Bounds on the lowest ²A₁ and ⁴B₂ levels of LiH₃³⁺ (T shape, R = 1.5 bohr)

Three electrons move in the continuum around fixed nuclei: H(2), H(3) and Li are each a distance R from H(1), with H(2) and H(3) opposite and Li at right angles to them, where R = 1.5. In atomic units Ĥ = h₁ + h₂ + h₃ + 1/r₁₂ + 1/r₁₃ + 1/r₂₃, with h = −∇²/2 − 1/r_H(1) − 1/r_H(2) − 1/r_H(3) − 3/r_Li. Energies omit the nuclear repulsion, 2·1/1.5 + 3/1.5 + 2·3/2.1213 + 1/3 ≈ 6.495. The point group is C2v, with H(1) at (0, 0, −0.75), H(2) at (0, 1.50, −0.75), H(3) at (0, −1.50, −0.75) and Li at (0, 0, 0.75). In each of the sectors ²A₁ (totally symmetric) and ⁴B₂ (transforming like y), the levels are E₀ ≤ E₁ ≤ …, with each multiplet counted once. Enclose E₀.

Bounds are rounded outwards (lower ones and ρ down, upper ones up). Percentage gaps come from the printed numbers.

The simplest bound unites the centres. With the hydrogen-like g_A = −∇²/2 − 6/r_A, h = (1/6)g_H(1) + (1/6)g_H(2) + (1/6)g_H(3) + (1/2)g_Li, so dropping the repulsion and filling each g's shells gives at least −40.5 for doublets (1s² 2s) and −27 for quartets (1s 2s 2p). The states of h below −0.83 are counted by the eigenvalues above 1 of its Birman–Schwinger kernel. Expanding that in 2024 Sturmians, with a bound on the rest, shows that eigenvalue number 30 is at most 0.975, so there are only 29: 12×a₁ + 7×b₂ + 7×b₁ + 3×a₂. Gaussian orbitals |i⟩ approximate those, and 3×a₁ + 2×b₂ + b₁ more allow for correlation. Bounds on their residuals prove h ≥ Σ eᵢ|i⟩⟨i| − 0.83(1 − P), where P projects on all 35. These are the main ones used below, with their radius about the centre of charge, their mean inverse distance from each kind of centre (which shows where they sit) and their e:

orbital | √⟨r²⟩ | ⟨1/r_H(1)⟩ | ⟨1/r_H(2)⟩ | ⟨1/r_Li⟩ | e
1a₁ | 0.914 | 0.69 | 0.48 | 2.97 | −6.131
2a₁ | 1.25 | 1.34 | 0.70 | 0.82 | −3.510
1b₂ | 1.62 | 0.69 | 0.75 | 0.69 | −2.906
1b₁ | 1.57 | 0.64 | 0.47 | 0.82 | −2.580
3a₁ | 2.1 | 0.57 | 0.51 | 0.74 | −2.321
2b₂ | 2.0 | 0.55 | 0.62 | 0.70 | −2.068
4a₁ | 2.0 | 0.69 | 0.54 | 0.69 | −1.976
5a₁ | 2.2 | 0.64 | 0.60 | 0.60 | −1.945
1a₂ | 2.4 | 0.47 | 0.46 | 0.47 | −1.658
3b₂ | 3.0 | 0.42 | 0.40 | 0.43 | −1.488

Without repulsion a configuration has its bare energy, the sum of its e. Bazley's projection restores part of the repulsion: by Cauchy–Schwarz, 1/r₁₂ is at least the operator that is (Q r₁₂ Q)⁻¹ on a set Q of orbital pairs and 0 elsewhere. One use of it is to split Ĥ into pairs, as half the sum of hᵢ + hⱼ + 2/rᵢⱼ. Each term is then above −8.414 (³A₁) as a triplet and −9.361 (¹A₁) as a singlet. That gives (3/4)(−8.414 − 9.361) ≥ −13.332 for doublets, which have on average 3/2 pairs of each kind, and (3/2)(−8.414) ≥ −12.621 for quartets, whose three pairs are all triplets. With the three projected repulsions kept together, a state with an electron outside P is only known to lie above the other two electrons' bound plus that electron's −0.83. That is a ceiling on the bounds, at −10.712 − 0.83 = −11.542 for doublets and −9.007 − 0.83 = −9.837 for quartets. With all pairs in Q, the sectors with the lowest bounds are:

sector | lowest configuration | bare | configurations | E₀ ≥
²A₁ | (1a₁)² 2a₁ | −6.131 − 6.131 − 3.510 = −15.772 | 3862 | −12.952
²B₂ | (1a₁)² 1b₂ | −6.131 − 6.131 − 2.906 = −15.168 | 3642 | −12.489
²B₁ | (1a₁)² 1b₁ | −6.131 − 6.131 − 2.580 = −14.842 | 3498 | −12.039
²A₂ | (1a₁)² 1a₂ | −6.131 − 6.131 − 1.658 = −13.920 | 3278 | −11.552
⁴B₂ | 1a₁ 2a₁ 1b₂ | −6.131 − 3.510 − 2.906 = −12.547 | 1668 | −10.841
⁴B₁ | 1a₁ 2a₁ 1b₁ | −6.131 − 3.510 − 2.580 = −12.221 | 1613 | −10.430
⁴A₁ | 1a₁ 2a₁ 3a₁ | −6.131 − 3.510 − 2.321 = −11.962 | 1676 | −10.326
⁴A₂ | 1a₁ 1b₂ 1b₁ | −6.131 − 2.906 − 2.580 = −11.617 | 1588 | −9.913

The next bare energies in ²A₁ are (1a₁)² 3a₁ at −14.583, (1a₁)² 4a₁ at −14.238 and (1a₁)² 5a₁ at −14.207. The next bare energies in ⁴B₂ are 1a₁ 2a₁ 2b₂ at −11.709, 1a₁ 1b₂ 3a₁ at −11.358 and 1a₁ 2a₁ 3b₂ at −11.129. With Q limited to pairs of the lowest orbitals (66 s in all), the ceiling and the first two levels' bounds are:

orbitals | ²A₁ ceiling | E₀ ≥ | E₁ ≥ | ⁴B₂ ceiling | E₀ ≥ | E₁ ≥
2 | −11.715 | −13.207 | −13.182 | −9.883 | −11.960 | −11.360
3 | −11.714 | −13.206 | −13.180 | −9.883 | −11.122 | −10.931
4 | −11.712 | −13.204 | −13.177 | −9.883 | −11.122 | −10.931
6 | −11.695 | −13.157 | −12.842 | −9.876 | −10.914 | −10.535
9 | −11.672 | −13.113 | −12.471 | −9.857 | −10.889 | −10.516
13 | −11.670 | −13.107 | −12.111 | −9.856 | −10.876 | −10.223
29 | −11.656 | −13.085 | −12.079 | −9.850 | −10.864 | −10.088
32 | −11.617 | −13.030 | −12.032 | −9.842 | −10.852 | −10.073
35 | −11.542 | −12.952 | −11.954 | −9.837 | −10.841 | −10.062

For a normalized ψ of K symmetrized correlated Gaussians, λ = ⟨Ĥ⟩ is an upper bound and r = (Ĥ − λ)ψ is the residual. If λ < ρ ≤ E₁, then (Ĥ − E₀)(Ĥ − ρ) ≥ 0, which gives Temple's E₀ ≥ λ − ‖r‖²/(ρ − λ). Even with half its kinetic energy, h is certified to stay above −11.9. So with T the electrons' kinetic energy and any s > 0, Ĥ + c ≥ (T + s)/2 for c = 35.7 + s/2. Dividing the product by Ĥ + c discounts the residual's short wavelengths, and gives the weighted bound E₀ ≥ λ − μ(ρ + c)/(ρ − λ) for a certified μ ≥ 2⟨r|(T + s)⁻¹|r⟩. Both norms are rounded up far enough to cover the rounding of λ.

²A₁ has ρ = −11.954, s = 10 and c = 40.7:

K | λ | ‖r‖² | μ | Temple's bound | weighted bound | seconds
4 | −12.631 | 26.4 | 0.186 | −51.7 | −20.529 | 0.2
8 | −12.708 | 14.7 | 0.0803 | −32.3 | −15.770 | 0.5
16 | −12.746 | 14.3 | 0.0417 | −30.9 | −14.260 | 1.4
32 | −12.763 | 8.95 | 0.0141 | −23.9 | −13.265 | 4.1
64 | −12.769 | 3.76 | 0.00380 | −17.39 | −12.904 | 15
128 | −12.7712 | 2.33 | 0.000905 | −15.63 | −12.8031 | 58
256 | −12.77164 | 1.16 | 0.000216 | −14.20 | −12.77924 | 240

In the last row ρ − λ = 0.81764, so the weighted bound subtracts 0.000216·28.746/0.81764 ≤ 0.00760.

⁴B₂ has ρ = −10.062, s = 10 and c = 40.7:

K | λ | ‖r‖² | μ | Temple's bound | weighted bound | seconds
4 | −10.662 | 18.2 | 0.141 | −41.0 | −17.862 | 0.2
8 | −10.743 | 12.8 | 0.0761 | −29.6 | −14.167 | 0.5
16 | −10.784 | 8.38 | 0.0334 | −22.4 | −12.202 | 1.1
32 | −10.801 | 5.07 | 0.0117 | −17.67 | −11.287 | 3.9
64 | −10.807 | 3.43 | 0.00374 | −15.42 | −10.961 | 15
128 | −10.8088 | 1.75 | 0.000949 | −13.16 | −10.8478 | 66
256 | −10.80923 | 0.950 | 0.000232 | −12.09 | −10.81875 | 260

In the last row ρ − λ = 0.74723, so the weighted bound subtracts 0.000232·30.638/0.74723 ≤ 0.00952.

Here are the lower bounds together. In brackets is each one's gap to the best upper bound, relative to the ionization energy (the ion's ground energy, from a separate trial function, less this level's upper bound: −10.567 + 12.771 = 2.204 for ²A₁) and the mean electron repulsion (1.606 for ⁴B₂).

method | ²A₁ | ⁴B₂
united centres | −40.5 (1258%) | −27 (1008%)
bare | −15.772 (136%) | −12.547 (108%)
pairs | −13.332 (25%) | −12.621 (113%)
Bazley, 35 orbitals | −12.952 (8.2%) | −10.841 (2.0%)
Temple | −14.20 (65%) | −12.09 (80%)
weighted | −12.77924 (0.34%) | −10.81875 (0.59%)
E₀ ∈ | [−12.77924, −12.77164] | [−10.81875, −10.80923]

⁴B₂ − ²A₁ is in [1.95289, 1.97001], and the first row whose bound on ⁴B₂ proves that order is "bare". Adding at least 6.495 for the centres puts ²A₁ above −6.285, at least 1.437 above separated ground-state Li⁺ + H + H⁺ + H⁺ (at most −(3 − 5/16)² − 1/2 ≤ −7.722, by a screened 1s² trial function). Adding at least 6.495 for the centres puts ⁴B₂ above −4.324, at least 1.176 above separated ground-state Li²⁺ + H + H + H⁺ (−9/2 − 1/2 − 1/2 = −5.5). The lowest doublet is ²A₁, as the same methods give ²B₂ ≥ −12.489, ²B₁ ≥ −12.039 and ²A₂ ≥ −11.552. The lowest quartet is ⁴B₂, as the same methods give ⁴B₁ ≥ −10.430, ⁴A₁ ≥ −10.326 and ⁴A₂ ≥ −9.913. The last trial functions have these means, which are not bounds (Σ runs over the electrons or their pairs, and equivalent centres are averaged):

state | kinetic energy | r₁₂ | Σ1/rᵢⱼ | Σ1/r_H(1) | Σ1/r_H(2) | Σ1/r_Li
²A₁ | 8.424 | 1.61 | 2.725 | 2.589 | 1.687 | 5.986
⁴B₂ | 6.806 | 2.15 | 1.606 | 2.525 | 1.998 | 4.233